# Superexchange as a rigorous lower bound: the out-of-plane π electrons of the molecule C=C=C1N=N1 with the three bonds at C1 each 40° out of plane

The molecule C₃H₂N₂ (SMILES C=C=C1N=N1, with its heavy atoms numbered from the left), with the three bonds at C1 each 40° out of plane. Bond lengths in Å: C2–C3 1.27; N4–N5 1.23. We keep 4 electrons in 4 atom-centred combinations of RHF/6-31G orbitals, and freeze the other 30. They are 1 = p(C2), 2 = p(C3), 3 = p(N4), 4 = p(N5). Only the Coulomb integrals (pp|qq) are kept, and the mean field of the others is included in h.

H = Σ h_pq E_pq + ½ Σ (pq|rs) (E_pq E_rs − δ_qr E_ps), where E_pq = a†_p↑ a_q↑ + a†_p↓ a_q↓. It is defined by these rounded integrals, in units of 10 millihartree, with h_pq = h_qp and (pq|rs) = (qp|rs) = (rs|pq). Any others are zero.
h11 = −111, h22 = −149, h33 = −149, h44 = −149, h12 = −19, h13 = 2, h14 = 2, h23 = −11, h24 = −11, h34 = −16
(11|11) = 62, (11|22) = 35, (11|33) = 19, (11|44) = 19, (22|22) = 64, (22|33) = 32, (22|44) = 32, (33|33) = 75, (33|44) = 37, (44|44) = 75

Proved bounds are rounded outwards, and the gaps between them come from the printed numbers. Means, estimates and other approximate numbers below are rounded one at a time, so a list of them can miss its exact total in the last digit, and one that shows as zero may just be small. The bounds and gains that are used to compare choices come from unrounded coefficients, so a proof with rounded ones can differ from them. Choices that are combined are tuned again together, so their gains do not simply add.

The aim is to bound the lowest energy E of 4 electrons from below, starting from the limit of weak hopping. Write n_p = E_pp, T_pq = E_pq + E_qp and S_p for the spin in orbital p, with numbers in place of subscripts, as in T12.

## Charges, spins and hops

H = D − 19 T12 + 2 T13 + 2 T14 − 11 T23 − 11 T24 − 16 T34,
where D depends only on the occupations. It is Σ h_pp n_p, plus (pp|pp) for each doubly occupied orbital, plus (pp|qq) n_p n_q for each p < q.

Writing the occupations of orbitals 1 to 4 in a row, D is lowest for 1111, where it is −384. If the hops t T_pq between two singly occupied orbitals lead to occupations that are higher by Δ and Δ′, second-order perturbation theory lowers their singlet by J ≈ 2t²/Δ + 2t²/Δ′. That is Anderson's superexchange, which is an estimate and not a bound.

| hop | t | rise in D | estimated J |
| --- | --- | --- | --- |
| T12 | −19 | 39 (to 2011), 17 (to 0211) | 60.98 |
| T13 | 2 | 66 (to 2101), 33 (to 0121) | 0.36 |
| T14 | 2 | 66 (to 2110), 33 (to 0112) | 0.36 |
| T23 | −11 | 43 (to 1201), 32 (to 1021) | 13.19 |
| T24 | −11 | 43 (to 1210), 32 (to 1012) | 13.19 |
| T34 | −16 | 38 (to 1120), 38 (to 1102) | 26.95 |

## A trial state

H is small enough to diagonalize numerically, so we use the ground state to choose the total spin and up to six ways to pair the spins. Start from a spin state Φ with the occupations 1111, creating the electrons in the order of their orbitals. A bracket [pq] means that the spins of p and q are ↑↓ − ↓↑. Then mix in the hops, with amplitudes that are tuned between 0 and twice the estimate −t/Δ, and rounded:
Φ = [12][34]
X = 0.36 E12 + 0.51 E21 − 0.06 E13 − 0.06 E14 + 0.28 E23 + 0.01 E32 + 0.28 E24 + 0.01 E42 + 0.35 E34 + 0.35 E43
ψ = (1 + X + X²/2) Φ
Summing exactly over its determinants gives, for the main couplings and hops,
⟨S1·S2⟩ ≈ −0.51, ⟨S2·S3⟩ ≈ 0.00, ⟨S2·S4⟩ ≈ 0.00, ⟨S3·S4⟩ ≈ −0.56
⟨T12⟩ ≈ 1.66, ⟨T23⟩ ≈ 0.31, ⟨T24⟩ ≈ 0.31, ⟨T34⟩ ≈ 1.54
The hops contribute −64.294 to its energy and the rest of H −367.478, both rounded up, so E ≤ −431.77.

## Completing the square on each hop

When orbitals p and q hold two electrons, T_pq connects only their singlet |s⟩ to |20⟩ and |02⟩, each with the amplitude √2. For any α, α′ > 0 take the vectors x = α|20⟩ + √2 t|s⟩ and y = α′|02⟩ + √2 t|s⟩. The nonnegative operator xx†/α + yy†/α′ is then that part of t T_pq, plus α|20⟩⟨20| + α′|02⟩⟨02| + J|s⟩⟨s|. When they hold one or three electrons, T_pq has the eigenvalues ±1, so t T_pq + |t| ≥ 0. Altogether,
t T_pq ≥ −F(n_p, n_q) − J |s⟩⟨s|, with J = 2t²/α + 2t²/α′,
where F(2, 0) = α, F(0, 2) = α′, F = |t| when n_p + n_q is odd, and F = 0 otherwise. On singly occupied orbitals |s⟩⟨s| = ¼ − S_p·S_q.

A larger α gives a smaller J, but it is taken from the energy of the ionic occupations, which mustn't sink below the rest. So α can be about Δ, less |t| for each other hop that the transfer leaves with an odd number of electrons, plus the spin energy that the transfer destroys. Occupations with two transfers limit the sum of two α, and at a fixed sum, Σ t²/α is least with each α in proportion to |t|. These values were tuned numerically, and each J is rounded up. To allow for rounding, the tuning for a proof keeps 1.5 millihartree to spare on all the occupations but those of Φ.

| hop | Σ of the sizes of the other hops at its ends | α | α′ | J |
| --- | --- | --- | --- | --- |
| T12 | 26 | 55 | 33 | 35.01 |
| T13 | 48 | 6.8 | 6.8 | 2.36 |
| T14 | 48 | 6.8 | 6.8 | 2.36 |
| T23 | 48 | 37 | 37 | 13.09 |
| T24 | 48 | 37 | 37 | 13.09 |
| T34 | 26 | 43 | 43 | 23.82 |

Now H is at least D − Σ F plus spin terms. These are −J/4 for each hop whose orbitals are both singly occupied, and the Heisenberg model
35.01 S1·S2 + 2.36 S1·S3 + 2.36 S1·S4 + 13.09 S2·S3 + 13.09 S2·S4 + 23.82 S3·S4

## Bounding the spins

Each S_p·S_q lies between −¾ and ¼, which gives about −67.30. But a spin can't satisfy all its couplings at once, so split the model into clusters and bound each whole. Three spins with the couplings a, b and c have their lowest doublet at −(a + b + c)/4 − ½ √(a² + b² + c² − ab − bc − ca), because adding (a + b + c)/4 leaves an operator whose square is constant on doublets. The formula for three spins also gives the lowest singlet of four spins, with a, b, c = J12 + J34, J13 + J24, J14 + J23 in terms of their couplings. Every level of four spins that isn't a singlet appears among the four states with one spin down.

- 35.01 S1·S2 + 2.36 S1·S3 + 2.36 S1·S4 + 13.09 S2·S3 + 13.09 S2·S4 + 23.82 S3·S4 has a, b, c = 58.83, 15.45, 15.45, so the lowest singlet is near −44.12, the lowest state with one spin down near −22.27 and the state with all spins up near 22.43. It is at least −44.13.

With −J/4 for each hop between lone spins, summed and rounded down, the spin terms in 1111 are at least −44.13 − 22.44 = −66.57.

## Checking the occupations

An empty or doubly occupied orbital has no spin, so it drops out of its clusters, and what is left of each is bounded in the same way, rounding down. What remains is a classical problem: to find the lowest total among the 19 ways to occupy the orbitals. The closest contenders are these.

| occupations | D − D(1111) | Σ F | spin terms, at least | total |
| --- | --- | --- | --- | --- |
| 1111 | 0 | 0 | −66.57 | −66.57 |
| 0211 | 17 | 59 | −23.83 | −65.83 |
| 1120 and one more with the same numbers | 38 | 69 | −35.02 | −66.02 |
| 2011 | 39 | 81 | −23.83 | −65.83 |
| 0220 and one more with the same numbers | 55 | 119.8 | 0 | −64.8 |
| 2020 and one more with the same numbers | 77 | 141.8 | 0 | −64.8 |

The other 10 have totals of at least −55.36. Hence E ≥ −384 − 66.57 = −450.57.

The lower bound is at most 18.80 below the upper bound. Evaluating each nonnegative part in ψ shows where that slack lies.

| part | slack |
| --- | --- |
| the squares for T12 | 3.77 |
| the squares for T23 | 4.43 |
| the squares for T24 | 4.43 |
| the squares for T34 | 2.40 |
| the squares for the weaker hops | 1.46 |
| the bounds on the spin terms | 0.01 |
| occupations whose total isn't the lowest | 2.29 |
| rounding of the total and of the rows above | 0.01 |

## Letting α depend on the other orbitals

A transfer can cost much less once other electrons have moved, and a single α has to respect the cheapest case. The least rise in D for each of the main hops between lone spins, first from 1111 and then from any occupations with one electron at each of its ends, is: T12, 17 and 17; T13, 33 and 12; T14, 33 and 12; T23, 32 and 11; T24, 32 and 11; T34, 38 and 38.

The other orbitals' occupations commute with T_pq, so its squares may depend on them. When they differ from those in 1111, use other values β and β′ in place of α and α′. The singlet then costs 2t²/β + 2t²/β′, and any excess over J, rounded up, becomes F(1, 1).

With everything optimized again and nothing rounded, the bound would be about −449.99 without any β. From there, using β for one hop would gain (computed, not proved): T12, 0.05; T13, 0.16; T14, 0.16; T23, 0.24; T24, 0.24; T34, 0.00. Doing it for all of these would gain 0.46. That is too little of the gap of 18.80 to be worth a second proof.

## Result

So −450.57 ≤ E ≤ −431.77 is proved for this Hamiltonian. The window is 18.80 wide (about 188 millihartree). Diagonalizing in floating point gives E ≈ −433.99, which isn't part of the proof.

# The same method for the π electrons of CH₂=N···Cl···OCHO with Cl 1.77 Å from N and 3.86 Å from O6

The reacting complex CH₂=N···Cl···OCHO, with Cl 1.77 Å from N and 3.86 Å from O6, in a straight line. Bond lengths in Å: N–C3 1.25; C7–O8 1.19. We keep 7 electrons in 6 atom-centred combinations of ROHF/6-31G orbitals of the doublet, and freeze the other 48. They are 1 = p(Cl), 2 = p(N), 3 = p(C3), 4 = p(O6), 5 = p(C7), 6 = p(O8). Only the Coulomb integrals (pp|qq) are kept, and the mean field of the others is included in h.

H = Σ h_pq E_pq + ½ Σ (pq|rs) (E_pq E_rs − δ_qr E_ps), where E_pq = a†_p↑ a_q↑ + a†_p↓ a_q↓. It is defined by these rounded integrals, in units of 10 millihartree, with h_pq = h_qp and (pq|rs) = (qp|rs) = (rs|pq). Any others are zero.
h11 = −184, h22 = −175, h33 = −140, h44 = −167, h55 = −157, h66 = −173, h12 = −7, h23 = −16, h45 = −14, h46 = 2, h56 = −17
(11|11) = 53, (11|22) = 27, (11|33) = 19, (11|44) = 13, (11|55) = 12, (11|66) = 12, (22|22) = 74, (22|33) = 35, (22|44) = 9, (22|55) = 8, (22|66) = 9, (33|33) = 62, (33|44) = 8, (33|55) = 7, (33|66) = 8, (44|44) = 83, (44|55) = 35, (44|66) = 23, (55|55) = 65, (55|66) = 37, (66|66) = 83

The aim is to bound the lowest energy E of 7 electrons from below, starting from the limit of weak hopping.

## Charges, spins and hops

H = D − 7 T12 − 16 T23 − 14 T45 + 2 T46 − 17 T56,
where D depends only on the occupations. It is Σ h_pp n_p, plus (pp|pp) for each doubly occupied orbital, plus (pp|qq) n_p n_q for each p < q.

Writing the occupations of orbitals 1 to 6 in a row, D is lowest for 211111, where it is −782.

| hop | t | rise in D | estimated J |
| --- | --- | --- | --- |
| T12 | −7 | 35 (to 121111) | none |
| T23 | −16 | 23 (to 220111), 43 (to 202111) | 34.17 |
| T45 | −14 | 28 (to 211201), 50 (to 211021) | 21.84 |
| T46 | 2 | 66 (to 211210), 54 (to 211012) | 0.27 |
| T56 | −17 | 54 (to 211120), 20 (to 211102) | 39.60 |

## A trial state

H is small enough to diagonalize numerically, so we use the ground state to choose the total spin and up to six ways to pair the spins. Start from a spin state Φ with the occupations 211111, creating the electrons in the order of their orbitals. A bracket [pq] means that the spins of p and q are ↑↓ − ↓↑, and any other lone spin is up. Then mix in the hops, with amplitudes that are tuned between 0 and twice the estimate −t/Δ, and rounded:
Φ = 5[23][56] − 2[23][45]
X = 0.18 E21 + 0.43 E23 + 0.28 E32 + 0.31 E45 + 0.24 E54 − 0.07 E64 + 0.25 E56 + 0.48 E65
ψ = (1 + X + X²/2) Φ
Summing exactly over its determinants gives, for the main couplings and hops,
⟨S2·S3⟩ ≈ −0.57, ⟨S4·S5⟩ ≈ −0.20, ⟨S5·S6⟩ ≈ −0.48
⟨T12⟩ ≈ 0.22, ⟨T23⟩ ≈ 1.58, ⟨T45⟩ ≈ 0.68, ⟨T56⟩ ≈ 1.42
The hops contribute −60.208 to its energy and the rest of H −766.655, both rounded up, so E ≤ −826.86.

## Completing the square on each hop

These values were tuned numerically, and each J is rounded up.

| hop | Σ of the sizes of the other hops at its ends | α | α′ | J |
| --- | --- | --- | --- | --- |
| T12 | 16 | 3.9 | 87 | 26.26 |
| T23 | 7 | 45 | 61 | 19.78 |
| T45 | 19 | 32 | 63 | 18.48 |
| T46 | 31 | 54 | 55 | 0.3 |
| T56 | 16 | 70 | 36 | 24.32 |

A hop that has an odd number of electrons in 211111 itself would lose a whole |t| there. But its two values of F need only have a product of at least t², so move most of the cost to the other side:
T12: F(1, 2) = 16 and F(2, 1) = 3.07

Now H is at least D − Σ F plus spin terms. These are −J/4 for each hop whose orbitals are both singly occupied, and the Heisenberg model
26.26 S1·S2 + 19.78 S2·S3 + 18.48 S4·S5 + 0.3 S4·S6 + 24.32 S5·S6

## Bounding the spins

In 211111 only orbitals 2, 3, 4, 5 and 6 have spins, so concentrate on the couplings among those, and bound each of the others by itself. Each S_p·S_q lies between −¾ and ¼, which gives about −47.16. But a spin can't satisfy all its couplings at once, so split the model into clusters and bound each whole.

- 18.48 S4·S5 + 0.3 S4·S6 + 24.32 S5·S6 has a, b, c = 18.48, 0.3, 24.32, so the lowest doublet is near −21.62 and the state with all spins up near 10.78. It is at least −21.63.
- 19.78 S2·S3 ≥ −14.84

These add up to −36.47, and the lowest eigenvalue of their sum is about −36.46 (computed). With −J/4 for each hop between lone spins, summed and rounded down, the spin terms in 211111 are at least −36.47 − 15.72 = −52.19.

## Checking the occupations

What remains is a classical problem: to find the lowest total among the 126 ways to occupy the orbitals. The closest contenders are these.

| occupations | D − D(211111) | Σ F | spin terms, at least | total |
| --- | --- | --- | --- | --- |
| 211111 | 0 | 3.07 | −52.19 | −55.26 |
| 211102 | 20 | 55.07 | −19.79 | −54.86 |
| 220111 | 23 | 45 | −32.41 | −54.41 |
| 202111 | 43 | 64.9 | −32.41 | −54.31 |
| 220102 | 43 | 97 | 0 | −54 |
| 211021 | 50 | 85.07 | −19.79 | −54.86 |
| 211120 and one more with the same numbers | 54 | 89.07 | −19.79 | −54.86 |
| 111202 | 60 | 68 | −46.05 | −54.05 |
| 220021 | 73 | 127 | 0 | −54 |
| 220120 and one more with the same numbers | 77 | 131 | 0 | −54 |

The other 114 have totals of at least −53.9. Hence E ≥ −782 − 55.26 = −837.26.

The lower bound is at most 10.40 below the upper bound.

| part | slack |
| --- | --- |
| the squares for T12 | 1.32 |
| the squares for T23 | 1.13 |
| the squares for T45 | 3.33 |
| the squares for T46 | 1.16 |
| the squares for T56 | 2.15 |
| the bounds on the spin terms | 0.23 |
| occupations whose total isn't the lowest | 1.07 |
| rounding of the total and of the rows above | 0.01 |

## Letting α depend on the other orbitals

The least rise in D for each of the main hops between lone spins, first from 211111 and then from any occupations with one electron at each of its ends, is: T23, 23 and 9; T45, 28 and 13; T46, 54 and 52; T56, 20 and 7.

The other orbitals' occupations commute with T_pq, so its squares may depend on them. When they differ from those in 211111, use other values β and β′ in place of α and α′.

With everything optimized again and nothing rounded, the bound would be about −836.69 without any β. From there, using β for one hop would gain (computed, not proved): T23, 0.27; T45, 0.60; T46, 0.00; T56, 0.23. Doing it for all of these would gain 0.66. That is too little of the gap of 10.40 to be worth a second proof.

## Result

So −837.26 ≤ E ≤ −826.86 is proved for this Hamiltonian. The window is 10.40 wide (about 104 millihartree). Diagonalizing in floating point gives E ≈ −829.54, which isn't part of the proof.

# The same method for the π electrons of CH₂=N···Cl···OCHO with Cl 1.96 Å from N and 2.37 Å from O6

The reacting complex CH₂=N···Cl···OCHO, with Cl 1.96 Å from N and 2.37 Å from O6, in a straight line. Bond lengths in Å: N–C3 1.25; C7–O8 1.19. We keep 7 electrons in 6 atom-centred combinations of ROHF/6-31G orbitals of the doublet, and freeze the other 48. They are 1 = p(Cl), 2 = p(N), 3 = p(C3), 4 = p(O6), 5 = p(C7), 6 = p(O8). Only the Coulomb integrals (pp|qq) are kept, and the mean field of the others is included in h.

H = Σ h_pq E_pq + ½ Σ (pq|rs) (E_pq E_rs − δ_qr E_ps), where E_pq = a†_p↑ a_q↑ + a†_p↓ a_q↓. It is defined by these rounded integrals, in units of 10 millihartree, with h_pq = h_qp and (pq|rs) = (qp|rs) = (rs|pq). Any others are zero.
h11 = −196, h22 = −176, h33 = −142, h44 = −189, h55 = −171, h66 = −185, h12 = −5, h14 = −2, h23 = −16, h45 = −14, h46 = 2, h56 = −17
(11|11) = 53, (11|22) = 25, (11|33) = 18, (11|44) = 21, (11|55) = 16, (11|66) = 16, (22|22) = 74, (22|33) = 35, (22|44) = 12, (22|55) = 11, (22|66) = 11, (33|33) = 62, (33|44) = 10, (33|55) = 9, (33|66) = 9, (44|44) = 83, (44|55) = 35, (44|66) = 23, (55|55) = 65, (55|66) = 37, (66|66) = 83

The aim is to bound the lowest energy E of 7 electrons from below, starting from the limit of weak hopping.

## Charges, spins and hops

H = D − 5 T12 − 2 T14 − 16 T23 − 14 T45 + 2 T46 − 17 T56,
where D depends only on the occupations. It is Σ h_pp n_p, plus (pp|pp) for each doubly occupied orbital, plus (pp|qq) n_p n_q for each p < q.

Writing the occupations of orbitals 1 to 6 in a row, D is lowest for 211111, where it is −818.

| hop | t | rise in D | estimated J |
| --- | --- | --- | --- |
| T12 | −5 | 39 (to 121111) | none |
| T14 | −2 | 42 (to 111211) | none |
| T23 | −16 | 25 (to 220111), 41 (to 202111) | 32.97 |
| T45 | −14 | 28 (to 211201), 50 (to 211021) | 21.84 |
| T46 | 2 | 66 (to 211210), 54 (to 211012) | 0.27 |
| T56 | −17 | 54 (to 211120), 20 (to 211102) | 39.60 |

## A trial state

H is small enough to diagonalize numerically, so we use the ground state to choose the total spin and up to six ways to pair the spins. Start from a spin state Φ with the occupations 211111, creating the electrons in the order of their orbitals. A bracket [pq] means that the spins of p and q are ↑↓ − ↓↑, and any other lone spin is up. Then mix in the hops, with amplitudes that are tuned between 0 and twice the estimate −t/Δ, and rounded:
Φ = 5[23][56] − 2[23][45]
X = 0.12 E21 + 0.05 E41 + 0.42 E23 + 0.29 E32 + 0.31 E45 + 0.24 E54 − 0.07 E64 + 0.25 E56 + 0.48 E65
ψ = (1 + X + X²/2) Φ
Summing exactly over its determinants gives, for the main couplings and hops,
⟨S2·S3⟩ ≈ −0.58, ⟨S4·S5⟩ ≈ −0.20, ⟨S5·S6⟩ ≈ −0.49
⟨T12⟩ ≈ 0.15, ⟨T23⟩ ≈ 1.59, ⟨T45⟩ ≈ 0.67, ⟨T56⟩ ≈ 1.42
The hops contribute −59.688 to its energy and the rest of H −802.673, both rounded up, so E ≤ −862.36.

## Completing the square on each hop

These values were tuned numerically, and each J is rounded up.

| hop | Σ of the sizes of the other hops at its ends | α | α′ | J |
| --- | --- | --- | --- | --- |
| T12 | 18 | 3.2 | 76 | 16.29 |
| T14 | 21 | 0.37 | 5.6 | 23.06 |
| T23 | 5 | 45 | 59 | 20.06 |
| T45 | 21 | 29 | 64 | 19.65 |
| T46 | 33 | 47 | 47 | 0.35 |
| T56 | 16 | 70 | 36 | 24.32 |

A hop that has an odd number of electrons in 211111 itself would lose a whole |t| there. But its two values of F need only have a product of at least t², so move most of the cost to the other side:
T12: F(1, 2) = 9.9 and F(2, 1) = 2.53
T14: F(1, 2) = 3.9 and F(2, 1) = 1.03

Now H is at least D − Σ F plus spin terms. These are −J/4 for each hop whose orbitals are both singly occupied, and the Heisenberg model
16.29 S1·S2 + 23.06 S1·S4 + 20.06 S2·S3 + 19.65 S4·S5 + 0.35 S4·S6 + 24.32 S5·S6

## Bounding the spins

In 211111 only orbitals 2, 3, 4, 5 and 6 have spins, so concentrate on the couplings among those, and bound each of the others by itself. Each S_p·S_q lies between −¾ and ¼, which gives about −48.29. But a spin can't satisfy all its couplings at once, so split the model into clusters and bound each whole.

- 19.65 S4·S5 + 0.35 S4·S6 + 24.32 S5·S6 has a, b, c = 19.65, 0.35, 24.32, so the lowest doublet is near −22.08 and the state with all spins up near 11.08. It is at least −22.09.
- 20.06 S2·S3 ≥ −15.05

These add up to −37.14, and the lowest eigenvalue of their sum is about −37.13 (computed). With −J/4 for each hop between lone spins, summed and rounded down, the spin terms in 211111 are at least −37.14 − 16.1 = −53.24.

## Checking the occupations

What remains is a classical problem: to find the lowest total among the 126 ways to occupy the orbitals. The closest contenders are these.

| occupations | D − D(211111) | Σ F | spin terms, at least | total |
| --- | --- | --- | --- | --- |
| 211111 | 0 | 3.56 | −53.24 | −56.8 |
| 211102 | 20 | 55.56 | −20.07 | −55.63 |
| 111112 | 41 | 19 | −79.08 | −57.08 |
| 202111 | 41 | 63.23 | −33.17 | −55.4 |
| 111202 | 50 | 68.9 | −36.36 | −55.26 |
| 211021 | 50 | 85.9 | −20.07 | −55.97 |
| 211120 | 54 | 89.56 | −20.07 | −55.63 |
| 120112 | 61 | 73.9 | −42.72 | −55.62 |
| 202021 | 91 | 145.57 | 0 | −54.57 |
| 021202 | 108 | 162.6 | 0 | −54.6 |

The other 116 have totals of at least −54.23. Hence E ≥ −818 − 57.08 = −875.08.

The lower bound is at most 12.72 below the upper bound.

| part | slack |
| --- | --- |
| the squares for T12 | 1.51 |
| the squares for T23 | 1.13 |
| the squares for T45 | 3.69 |
| the squares for T56 | 2.16 |
| the squares for the weaker hops | 1.97 |
| the bounds on the spin terms | 0.46 |
| occupations whose total isn't the lowest | 1.80 |

## Letting α depend on the other orbitals

The least rise in D for each of the main hops between lone spins, first from 211111 and then from any occupations with one electron at each of its ends, is: T23, 25 and 15; T45, 28 and 5; T46, 54 and 51; T56, 20 and 8.

The other orbitals' occupations commute with T_pq, so its squares may depend on them. When they differ from those in 211111, use other values β and β′ in place of α and α′.

With everything optimized again and nothing rounded, the bound would be about −873.91 without any β. From there, using β for one hop would gain (computed, not proved): T23, 0.65; T45, 1.20; T46, 0.00; T56, 0.66. Doing it for all of these would gain 1.32. That is too little of the gap of 12.72 to be worth a second proof.

## Result

So −875.08 ≤ E ≤ −862.36 is proved for this Hamiltonian. The window is 12.72 wide (about 127 millihartree). Diagonalizing in floating point gives E ≈ −864.96, which isn't part of the proof.

# The same method for two As–H σ bonds of arsine with its As–H2, As–H3 and As–H4 bonds stretched to 2.85 Å

Arsine (AsH₃, SMILES [AsH3]), with its As–H2, As–H3 and As–H4 bonds stretched from 1.50 to 2.85 Å. We keep 4 electrons in 4 atom-centred combinations of RHF/def2-SVP orbitals, and freeze the other 32. They are 1 = p(As→H3), 2 = s(H3), 3 = p(As→H4), 4 = s(H4). Only the Coulomb integrals (pp|qq) are kept, and the mean field of the others is included in h.

H = Σ h_pq E_pq + ½ Σ (pq|rs) (E_pq E_rs − δ_qr E_ps), where E_pq = a†_p↑ a_q↑ + a†_p↓ a_q↓. It is defined by these rounded integrals, in units of 5 millihartree, with h_pq = h_qp and (pq|rs) = (qp|rs) = (rs|pq). Any others are zero.
h11 = −222, h22 = −207, h33 = −222, h44 = −207, h12 = −10, h13 = −1, h14 = −1, h23 = −1, h24 = −1, h34 = −10
(11|11) = 78, (11|22) = 44, (11|33) = 68, (11|44) = 35, (22|22) = 126, (22|33) = 35, (22|44) = 26, (33|33) = 78, (33|44) = 44, (44|44) = 126

The aim is to bound the lowest energy E of 4 electrons from below, starting from the limit of weak hopping.

## Charges, spins and hops

H = D − 10 T12 − T13 − T14 − T23 − T24 − 10 T34,
where D depends only on the occupations. It is Σ h_pp n_p, plus (pp|pp) for each doubly occupied orbital, plus (pp|qq) n_p n_q for each p < q.

Writing the occupations of orbitals 1 to 4 in a row, D is lowest for 1111, where it is −606.

| hop | t | rise in D | estimated J |
| --- | --- | --- | --- |
| T12 | −10 | 61 (to 2011), 55 (to 0211) | 6.92 |
| T13 | −1 | 10 (to 2101), 10 (to 0121) | 0.40 |
| T14 | −1 | 70 (to 2110), 64 (to 0112) | 0.06 |
| T23 | −1 | 64 (to 1201), 70 (to 1021) | 0.06 |
| T24 | −1 | 100 (to 1210), 100 (to 1012) | 0.04 |
| T34 | −10 | 61 (to 1120), 55 (to 1102) | 6.92 |

## A trial state

H is small enough to diagonalize numerically, so we use the ground state to choose the total spin and up to six ways to pair the spins. Start from a spin state Φ with the occupations 1111, creating the electrons in the order of their orbitals. A bracket [pq] means that the spins of p and q are ↑↓ − ↓↑. Then mix in the hops, with amplitudes that are tuned between 0 and twice the estimate −t/Δ, and rounded:
Φ = [12][34]
X = 0.16 E12 + 0.18 E21 + 0.06 E13 + 0.06 E31 + 0.02 E41 + 0.02 E23 + 0.16 E34 + 0.18 E43
ψ = (1 + X + X²/2) Φ
Summing exactly over its determinants gives, for the main couplings and hops,
⟨S1·S2⟩ ≈ −0.68, ⟨S3·S4⟩ ≈ −0.68
⟨T12⟩ ≈ 1.12, ⟨T34⟩ ≈ 1.12
The hops contribute −22.52 to its energy and the rest of H −595.99, both rounded up, so E ≤ −618.51.

## Completing the square on each hop

These values were tuned numerically, and each J is rounded up.

| hop | Σ of the sizes of the other hops at its ends | α | α′ | J |
| --- | --- | --- | --- | --- |
| T12 | 4 | 51 | 51 | 7.85 |
| T13 | 22 | 2.8 | 2.8 | 1.43 |
| T14 | 22 | 29 | 23 | 0.16 |
| T23 | 22 | 23 | 29 | 0.16 |
| T24 | 22 | 2.9 | 2.9 | 1.38 |
| T34 | 4 | 51 | 51 | 7.85 |

Now H is at least D − Σ F plus spin terms. These are −J/4 for each hop whose orbitals are both singly occupied, and the Heisenberg model
7.85 S1·S2 + 1.43 S1·S3 + 0.16 S1·S4 + 0.16 S2·S3 + 1.38 S2·S4 + 7.85 S3·S4

## Bounding the spins

Each S_p·S_q lies between −¾ and ¼, which gives about −14.12. But a spin can't satisfy all its couplings at once, so split the model into clusters and bound each whole.

- 7.85 S1·S2 + 1.43 S1·S3 + 0.16 S1·S4 + 0.16 S2·S3 + 1.38 S2·S4 + 7.85 S3·S4 has a, b, c = 15.7, 2.81, 0.32, so the lowest singlet is near −11.86, the lowest state with one spin down near −4.55 and the state with all spins up near 4.71. It is at least −11.86.

With −J/4 for each hop between lone spins, summed and rounded down, the spin terms in 1111 are at least −11.86 − 4.71 = −16.57.

## Checking the occupations

What remains is a classical problem: to find the lowest total among the 19 ways to occupy the orbitals. The closest contenders are these.

| occupations | D − D(1111) | Σ F | spin terms, at least | total |
| --- | --- | --- | --- | --- |
| 1111 | 0 | 0 | −16.57 | −16.57 |
| 2101 and one more with the same numbers | 10 | 24.8 | −1.39 | −16.19 |
| 2002 and one more with the same numbers | 92 | 107.7 | 0 | −15.7 |
| 0202 | 134 | 148 | 0 | −14 |
| 2020 | 146 | 160 | 0 | −14 |

The other 12 have totals of at least −7.86. Hence E ≥ −606 − 16.57 = −622.57.

The lower bound is at most 4.06 below the upper bound.

| part | slack |
| --- | --- |
| the squares for T12 | 0.38 |
| the squares for T34 | 0.38 |
| the squares for the weaker hops | 1.44 |
| the bounds on the spin terms | 0.07 |
| occupations whose total isn't the lowest | 1.78 |
| rounding of the total and of the rows above | 0.01 |

## Letting α depend on the other orbitals

The least rise in D for each of the main hops between lone spins, first from 1111 and then from any occupations with one electron at each of its ends, is: T12, 55 and 31; T13, 10 and −8; T14, 64 and 58; T23, 64 and 58; T24, 100 and 82; T34, 55 and 31.

The other orbitals' occupations commute with T_pq, so its squares may depend on them. When they differ from those in 1111, use other values β and β′ in place of α and α′.

With everything optimized again and nothing rounded, the bound would be about −622.43 without any β. From there, using β for one hop would gain (computed, not proved): T12, 2.14; T13, 0.36; T14, 0.03; T23, 0.03; T24, 0.42; T34, 2.14. Doing it for all of these would gain 2.31. A hop can help with others though not alone, so start from all of them, and leave out each in turn, smallest gain first, if nine tenths of that total remains. Do it for T34.

| hop | α | α′ | J | β, β′ and F(1, 1) |
| --- | --- | --- | --- | --- |
| T12 | 60 | 54 | 7.04 | none |
| T13 | 1.7 | 1.7 | 2.36 | none |
| T14 | 30 | 29 | 0.14 | none |
| T23 | 29 | 30 | 0.14 | none |
| T24 | 10 | 9.4 | 0.42 | none |
| T34 | 64 | 58 | 6.58 | 39, 34, 4.44 |

The clusters become
- 7.04 S1·S2 + 2.36 S1·S3 + 0.14 S1·S4 + 0.14 S2·S3 + 0.42 S2·S4 + 6.58 S3·S4 has a, b, c = 13.62, 2.78, 0.28, so the lowest singlet is near −10.31, the lowest state with one spin down near −4.20 and the state with all spins up near 4.17. It is at least −10.32.

With −J/4 for each hop between lone spins, summed and rounded down, the spin terms in 1111 are at least −10.32 − 4.17 = −14.49.

| occupations | D − D(1111) | Σ F | spin terms, at least | total |
| --- | --- | --- | --- | --- |
| 1111 | 0 | 0 | −14.49 | −14.49 |
| 2101 and one more with the same numbers | 10 | 23.7 | −0.43 | −14.13 |
| 1102 | 55 | 62 | −7.04 | −14.04 |
| 0211 | 55 | 62.44 | −6.59 | −14.03 |
| 1120 | 61 | 68 | −7.04 | −14.04 |
| 2011 | 61 | 68.44 | −6.59 | −14.03 |
| 0220 | 92 | 104.7 | 0 | −12.7 |
| 2002 | 92 | 105.1 | 0 | −13.1 |
| 0202 | 134 | 146 | 0 | −12 |
| 2020 | 146 | 159 | 0 | −13 |

The other 8 have totals of at least 12.85. Hence E ≥ −606 − 14.49 = −620.49.

The lower bound is at most 1.98 below the upper bound.

| part | slack |
| --- | --- |
| the squares for T12 | 0.13 |
| the squares for T34 | 0.18 |
| the squares for the weaker hops | 1.48 |
| the bounds on the spin terms | 0.08 |
| occupations whose total isn't the lowest | 0.09 |
| rounding of the total and of the rows above | 0.02 |

## Result

So −620.49 ≤ E ≤ −618.51 is proved for this Hamiltonian. The window is 1.98 wide (about 9.9 millihartree). Diagonalizing in floating point gives E ≈ −618.57, which isn't part of the proof.